Ising model on the hcp lattice, with J₁, J₁′, J₃, J₄, J₄′ and h

The infinite hcp lattice consists of the integer points (x, y, z) with x − y ≡ 0 mod 3 for even z and x − y ≡ 1 mod 3 for odd z, with metric R² = x² + xy + y² + 2z². Each site has a spin σ = ±1, and H = Σ J σᵢσⱼ − Σ h σᵢ, counting each pair once, with couplings labelled by symmetry class.

class | R² | example | pairs per site
1 | 3 | (0,0,0) to (1,1,0), Δz = 0 | 3
1′ | 3 | (0,0,0) to (1,0,1), Δz = ±1 | 3
3 | 8 | (0,0,0) to (0,0,2) | 1
4 | 9 | (0,0,0) to (2,1,1), Δz = ±1 | 6
4′ | 9 | (0,0,0) to (3,0,0), Δz = 0 | 3

Bound the ground-state energy per site, E₀, for (J₁, J₁′, J₃, J₄, J₄′, h) = (5, −4, 1, 1, −1, 4), (5, −5, −2, 1, −3, 1), (10, 9, −1, −4, 2, 81) and (4, −3, 1, 1, 1, 5).

With spatial averages M = ⟨σ⟩ and C = ⟨σᵢσⱼ⟩, the energy per site is E = 3J₁C₁ + 3J₁′C₁′ + J₃C₃ + 6J₄C₄ + 3J₄′C₄′ − hM. An inequality that holds in every state of a small cluster can be averaged over all the cluster's symmetry images. That makes it a linear constraint on these moments in any configuration, periodic or not. Below, a, b, c, … are the values on a cluster's sites, in order, and brackets give the classes of their pairs. Each step adds a constraint that the last optimum violates, and minimizes E again. The steps were picked from a wider search, with the final certificate known.

For (5, −4, 1, 1, −1, 4), E = −4M + 15C₁ − 12C₁′ + C₃ + 6C₄ − 3C₄′. Term by term, E ≥ −41 at the moments (M, C₁, C₁′, C₃, C₄, C₄′) = (1, −1, 1, −1, −1, 1).
On the pair a (0,0,0), b (1,1,0) [in class 1], L₁ = ⟨(1−a)(1−b)⟩ = 1 − 2M + C₁ ≥ 0. It was −2 at the last optimum; now linear programming gives E ≥ −37 at (0, −1, 1, −1, −1, 1).
On the equilateral triangle a (0,0,0), b (1,1,0), c (1,0,1) [ab in class 1; ac, bc in 1′], ⟨(a+b−c)²⟩ = 3 + 2C₁ − 4C₁′ ≥ 1, as the sum is odd, so L₂ = 1 + C₁ − 2C₁′ ≥ 0. It was −2; now E ≥ −25 at (0, −1, 0, −1, −1, 1).
On (0,0,0), (−1,2,0), (2,1,1) [ab in 1; ac, bc in 4], (a+b+c)² ≥ 1 gives L₃ = 1 + C₁ + 2C₄ ≥ 0. It was −2; now E ≥ −19 at (0, −1, 0, −1, 0, 1).
On (0,0,0), (1,1,0), (−1,2,0) [all pairs in class 1], (a+b+c)² ≥ 1 gives L₄ = 1 + 3C₁ ≥ 0. It was −2; now E ≥ −49/3 at (1/3, −1/3, 1/3, −1, −1/3, 1).
On (0,0,0), (0,3,0), (1,0,1) [ac in 1′; bc in 4; ab in 4′], (b+c−a)² ≥ 1 gives L₅ = 1 − C₁′ + C₄ − C₄′ ≥ 0. It was −2/3; now E ≥ −43/3 at (1/3, −1/3, 1/3, −1, −1/3, 1/3).
On (0,0,0), (1,0,1), (0,0,2) [ab, bc in 1′; ac in 3], (a−b+c)² ≥ 1 gives L₆ = 1 − 2C₁′ + C₃ ≥ 0. It was −2/3; now E ≥ −41/3 at (1/3, −1/3, 1/3, −1/3, −1/3, 1/3).
On the tetrahedron a (0,0,0), b (0,3,0), c (1,0,1), d (−1,1,1) [cd in 1; ac, ad in 1′; bc, bd in 4; ab in 4′], ⟨(b+c+d−a−1)²⟩ = 5 − 4M + 2C₁ − 4C₁′ + 4C₄ − 2C₄′ ≥ 1, so L₇ = 2 − 2M + C₁ − 2C₁′ + 2C₄ − C₄′ ≥ 0. It was −2/3; now E ≥ −37/3 at (0, −1/3, 1/3, −1/3, −1/3, 1/3).
On the triangular bipyramid a (1,0,−1), b (2,−1,0), c (0,0,0), d (1,1,0), e (1,0,1) [bc, bd, cd in 1; ab, ac, ad, be, ce, de in 1′; ae in 3], ⟨(b+c+d−a−e)²⟩ = 5 + 6C₁ − 12C₁′ + 2C₃ ≥ 1, so L₈ = 2 + 3C₁ − 6C₁′ + C₃ ≥ 0. It was −4/3; now E ≥ −11 at (0, −1/3, 1/3, 1, −1/3, 1/3).
The certificate is E + 11 = (1/2)L₃ + 3L₄ + L₅ + 2L₇ + (7/6)L₈ + (1/6)(1 − C₃), in which no term is negative. From above, a search of periodic cells suggests σ = −1 only where y ≡ 0, 1 mod 4 (8-site cell). Per cell 16 of 24, 8 of 24, 0 of 8, 32 of 48 and 8 of 24 pairs are antiparallel, which matches the optimum, so E₀ = −11.
Relative to the ordering energy (a uniformly random configuration’s energy minus this one’s), 11, the gap went 273%, 236%, 127%, 73%, 48%, 30%, 24%, 12%, 0, and dropping one constraint reopens it to 6.1% (L₃), 55% (L₄), 6.1% (L₅), 12% (L₇) or 12% (L₈). For general couplings the multipliers are (12J₄ + 6J₄′ − h)/4 on L₃, (2J₁ + J₁′ − 2J₄ − 2J₄′)/2 on L₄, (−6J₄′ − h)/2 on L₅, h/2 on L₇, (6J₄′ − 6J₁′ − h)/12 on L₈ and (6J₄′ − 6J₁′ − 12J₃ − h)/12 on (1 − C₃). Varying h alone, the proof holds for 0 ≤ h ≤ 6. Above 6 the structure is beaten by σ = −1 only where x + z ≡ 0 mod 3 (6-site cell), with moments (1/3, −1/3, 1/9, −1/3, 1/9, 1).

For (5, −5, −2, 1, −3, 1), E = −M + 15C₁ − 15C₁′ − 2C₃ + 6C₄ − 9C₄′. With L₁ to L₈, E ≥ −58/3 at (1/3, −1/3, 1/3, 1, 1/3, 1).
On the regular tetrahedron a (2,−1,0), b (0,0,0), c (1,1,0), d (1,0,1) [ab, ac, bc in 1; ad, bd, cd in 1′], ⟨(a+b+c−d−1)²⟩ = 5 − 4M + 6C₁ − 6C₁′ ≥ 1, so L₉ = 2 − 2M + 3C₁ − 3C₁′ ≥ 0. It was −2/3; now E ≥ −19 at (0, −1/3, 1/3, 1, 1/3, 1).
On a (0,0,0), b (1,1,0), c (−1,2,0), d (0,3,0), e (1,0,1), f (0,2,1) [ab, ac, bc, bd, cd, ef in 1; ae, be, bf, cf, df in 1′; af, ce in a further class 2, with R² = 6; de in 4; ad in 4′], ⟨(b+c+2d−a−e−f)²⟩ = 9 + 8C₁ − 8C₁′ − 4C₄ − 4C₄′ ≥ 1, so L₁₀ = 2 + 2C₁ − 2C₁′ − C₄ − C₄′ ≥ 0. It was −2/3; now E ≥ −18 at (0, −1/3, 1/3, 1, 0, 2/3).
On a (0,0,0), b (1,1,0), c (−1,2,0), d (0,3,0), e (1,0,1), f (−1,1,1), g (0,2,1) [ab, ac, bc, bd, cd, ef, eg, fg in 1; ae, af, be, bg, cf, cg, dg in 1′; ag, bf, ce in 2; de, df in 4; ad in 4′], ⟨(a−b−c−2d+e+f+2g)²⟩ = 13 + 16C₁ − 16C₁′ − 8C₄ − 4C₄′ ≥ 1, so L₁₁ = 3 + 4C₁ − 4C₁′ − 2C₄ − C₄′ ≥ 0. It was −1/3; now E ≥ −53/3 at (0, −1/3, 1/3, 1, −1/9, 5/9).
On a (2,−1,0), b (0,0,0), c (3,0,0), d (1,1,0), e (1,0,1), f (2,1,1), g (0,2,1) [ab, ac, ad, bd, cd, ef, eg, fg in 1; ae, be, cf, de, df, dg in 1′; af, bg, ce in 2; ag, bf, cg in 4; bc in 4′], ⟨(c+2e+f+g−a−b−2d)²⟩ = 13 + 14C₁ − 22C₁′ − 2C₄ − 2C₄′ ≥ 1, so L₁₂ = 6 + 7C₁ − 11C₁′ − C₄ − C₄′ ≥ 0. It was −4/9; now E ≥ −211/12 at (1/12, −1/3, 5/18, 1, −1/18, 2/3).
On a (2,−1,0), b (0,0,0), c (1,1,0), d (0,3,0), e (1,0,1), f (0,2,1), add these lines, whose means follow the arrows:
  ab + ac + bc + ef → 4C₁
  −(ae + be + ce + cf + df) → −5C₁′
  −af → −C₄
  −bd → −C₄′
Over 2⁶ states the least sum is −3, so L₁₃ = 3 + 4C₁ − 5C₁′ − C₄ − C₄′ ≥ 0. It was −1/3; now E ≥ −52/3 at (1/3, −1/3, 1/9, 1, 1/9, 1).
The certificate is E + 52/3 = (17/6)L₄ + 7L₅ + (1/2)L₇ + (1/2)L₁₁ + L₁₃ + 2(1 − C₃). Take σ = −1 only where x + y ≡ 0 mod 3 (6-site cell). Per cell 12 of 18, 8 of 18, 0 of 6, 16 of 36 and 0 of 18 pairs are antiparallel, which matches the optimum, so E₀ = −52/3.
Relative to the ordering energy, 52/3, the gap went 12%, 9.6%, 3.8%, 1.9%, 1.4%, 0, and dropping one constraint reopens it to 19% (L₄), 21% (L₅) or 1.4% (L₁₃). Dropping just L₇ or L₁₁ costs nothing. For general couplings the multipliers are (6J₁ + 4J₁′ + 8J₄ − h)/6 on L₄, (J₁′ + 2J₄ − 6J₄′ − h)/2 on L₅, h/2 on L₇, (2J₁′ − 8J₄ − 6J₄′ + h)/2 on L₁₁, (6J₄ + 6J₄′ − 3J₁′ − h)/2 on L₁₃ and −J₃ on (1 − C₃). Varying J₄′ alone, the proof holds for −10/3 ≤ J₄′ ≤ −17/6. Above −17/6 the structure is beaten by σ = −1 only where y ≡ 0, 1 mod 4 (8-site cell), with moments (0, −1/3, 1/3, 1, −1/3, 1/3).

For (10, 9, −1, −4, 2, 81), E = −81M + 30C₁ + 27C₁′ − C₃ − 24C₄ + 6C₄′. With L₁ to L₁₃, E ≥ −109 at (1, 1, −1, 1, 1, −1).
On (0,0,0), (1,0,1) [in class 1′], L₁₄ = ⟨(1−a)(1−b)⟩ = 1 − 2M + C₁′ ≥ 0. It was −2; now E ≥ −77 at (1/3, −1/3, −1/3, 1, 1, −1).
On the sites of L₃, (a+b−c)² ≥ 1 gives L₁₅ = 1 + C₁ − 2C₄ ≥ 0. It was −4/3; now E ≥ −61 at (1/3, −1/3, −1/3, 1, 1/3, −1).
On (0,0,0), (3,0,0), (0,3,0) [all pairs in class 4′], (a+b+c)² ≥ 1 gives L₁₆ = 1 + 3C₄′ ≥ 0. It was −2; now E ≥ −57 at (1/3, −1/3, −1/3, 1, 1/3, −1/3).
On the centred triangle a (0,0,0), b (3,0,0), c (1,1,0), d (0,3,0) [ac, bc, cd in 1; ab, ad, bd in 4′], ⟨(a+b+c+d−1)²⟩ = 5 − 8M + 6C₁ + 6C₄′ ≥ 1, so L₁₇ = 2 − 4M + 3C₁ + 3C₄′ ≥ 0. It was −4/3; now E ≥ −163/3 at (1/3, −1/3, −1/3, 1, 1/3, 1/9).
On the sites of L₇, ⟨(a−b+c+d−1)²⟩ = 5 − 4M + 2C₁ + 4C₁′ − 4C₄ − 2C₄′ ≥ 1, so L₁₈ = 2 − 2M + C₁ + 2C₁′ − 2C₄ − C₄′ ≥ 0. It was −4/9; now E ≥ −107/2 at (1/2, 0, 0, 1, 1/2, 0).
On a (0,0,0), b (1,1,0), c (−1,2,0), d (0,3,0), e (1,0,1), f (−1,1,1), g (2,1,1), k (0,2,1), add:
  −2(d + g) − 4(b + k) − 5(a + c + e + f) → −32M
  2(ac + cd + ef + eg) + ab + bc + ek + fk → 12C₁
  ae + af + be + bg + bk + cf + ck + dk → 8C₁′
  −(ag + cg + de + df) → −4C₄
  2(ad + fg) → 4C₄′
  ak + bf + ce − 3dg → 0, in class 2
Over 2⁸ states the least sum is −16, so L₁₉ = 4 − 8M + 3C₁ + 2C₁′ − C₄ + C₄′ ≥ 0. It was −1/2; now E ≥ −50 at (2/3, 1/3, 1/3, 1, 2/3, 1/3).
The certificate is E + 50 = (1/2)L₁ + 11L₁₄ + (15/2)L₁₅ + L₁₈ + 7L₁₉ + (1 − C₃). Take σ = −1 only where 4x − y ≡ 0, 7 mod 18 (12-site cell). Per cell 12 of 36, 12 of 36, 0 of 12, 12 of 72 and 12 of 36 pairs are antiparallel, which matches the optimum, so E₀ = −50.
Relative to the ordering energy, 50, the gap went 118%, 54%, 22%, 14%, 8.7%, 7.0%, 0, and dropping one constraint reopens it to 0.14% (L₁), 8.0% (L₁₄), 6.6% (L₁₅), 2.0% (L₁₈) or 7.0% (L₁₉). The simpler choice of σ = −1 only where x − y ≡ 0, 4 mod 9 (6-site cell) has moments (1/3, 1/9, −1/3, 1, 5/9, −1/3), so the certificate's nonzero terms are L₁ = 4/9 and L₁₉ = 1/9, and it lies (1/2)·(4/9) + 7·(1/9) = 1 above the lower bound.

For (4, −3, 1, 1, 1, 5), E = −5M + 12C₁ − 9C₁′ + C₃ + 6C₄ + 3C₄′. With L₁ to L₁₉, E ≥ −9 at (0, −1/3, 1/3, 1, −1/3, −1/3).
On a (1,0,−1), b (2,−1,0), c (0,0,0), d (3,0,0), e (1,1,0), f (2,2,0), g (0,3,0), k (1,0,1), add:
  −(b + c + d + e + f + g) → −6M
  2(bc + be + ce + fg) + bd + de + df → 11C₁
  −(ab + ac + ae + bk + ck + ek) → −6C₁′
  ak → C₃
  af + ag + fk + gk → 4C₄
  cd + dg → 2C₄′
Over 2⁸ states the least sum is −6, so L₂₀ = 6 − 6M + 11C₁ − 6C₁′ + C₃ + 4C₄ + 2C₄′ ≥ 0. It was −2/3; now E ≥ −232/27 at (5/27, −1/27, 13/27, 1, −13/27, −1/3).
On a (2,−1,0), b (0,0,0), c (3,0,0), d (1,0,1), e (0,2,1) [ab, ac, de in 1; ad, bd in 1′; be, cd in 2; ae, ce in 4; bc in 4′], ⟨(a+b+c−d+e)²⟩ = 5 + 2C₁ − 4C₁′ + 4C₄ + 2C₄′ ≥ 1, so L₂₁ = 2 + C₁ − 2C₁′ + 2C₄ + C₄′ ≥ 0. It was −8/27; now E ≥ −76/9 at (−1/9, −1/3, 1/3, 1, −1/3, −1/3).
On a (1,0,−1), b (2,−1,0), c (0,0,0), d (3,0,0), e (1,1,0), f (−1,2,0), g (2,2,0), k (0,3,0), l (1,0,1), add:
  5(bc + be + ce + gk) + 2(bd + cf + de + dg + ef + fk) − (eg + ek) → 30C₁
  −3(ab + ac + ae + bl + cl + el) → −18C₁′
  3al → 3C₃
  3(ag + ak + gl + kl) → 12C₄
  2(bf + cd + dk + fg) − (bg + ck) → 6C₄′
  2df − (bk + cg) → 0, in a further class 6, with R² = 12
Over 2⁹ states the least sum is −15, so L₂₂ = 5 + 10C₁ − 6C₁′ + C₃ + 4C₄ + 2C₄′ ≥ 0. It was −4/3; now E ≥ −58/7 at (1/7, −1/7, 3/7, 1, −3/7, −1/7).
The certificate is E + 58/7 = (13/154)L₈ + (17/77)L₉ + (117/154)L₂₀ + (90/77)L₂₁ + (12/77)L₂₂. Take σ = −1 only where 2x − 4y + 7z ≡ 0, 1, 2, 3, 6, 11 mod 14 (14-site cell). Per cell 24 of 42, 12 of 42, 0 of 14, 60 of 84 and 24 of 42 pairs are antiparallel, which matches the optimum, so E₀ = −58/7.
Relative to the ordering energy, 58/7, the gap went 8.6%, 3.7%, 1.9%, 0, and dropping one constraint reopens it to 0.57% (L₈), 4.9% (L₂₀), 3.7% (L₂₁) or 1.9% (L₂₂). Dropping just L₉ costs nothing. The simpler choice of σ = −1 only where 4x − y ≡ 0, 1, 3, 4, 9, 13 mod 18 (12-site cell) has moments (0, −1/9, 1/3, 1, −4/9, −1/3), so the certificate's nonzero terms are L₈ = 2/3, L₉ = 2/3, L₂₀ = 4/3 and L₂₂ = 4/9, and it lies (13/154)·(2/3) + (17/77)·(2/3) + (117/154)·(4/3) + (12/77)·(4/9) = 9/7 above the lower bound.

The searches whose results were kept took 1 s.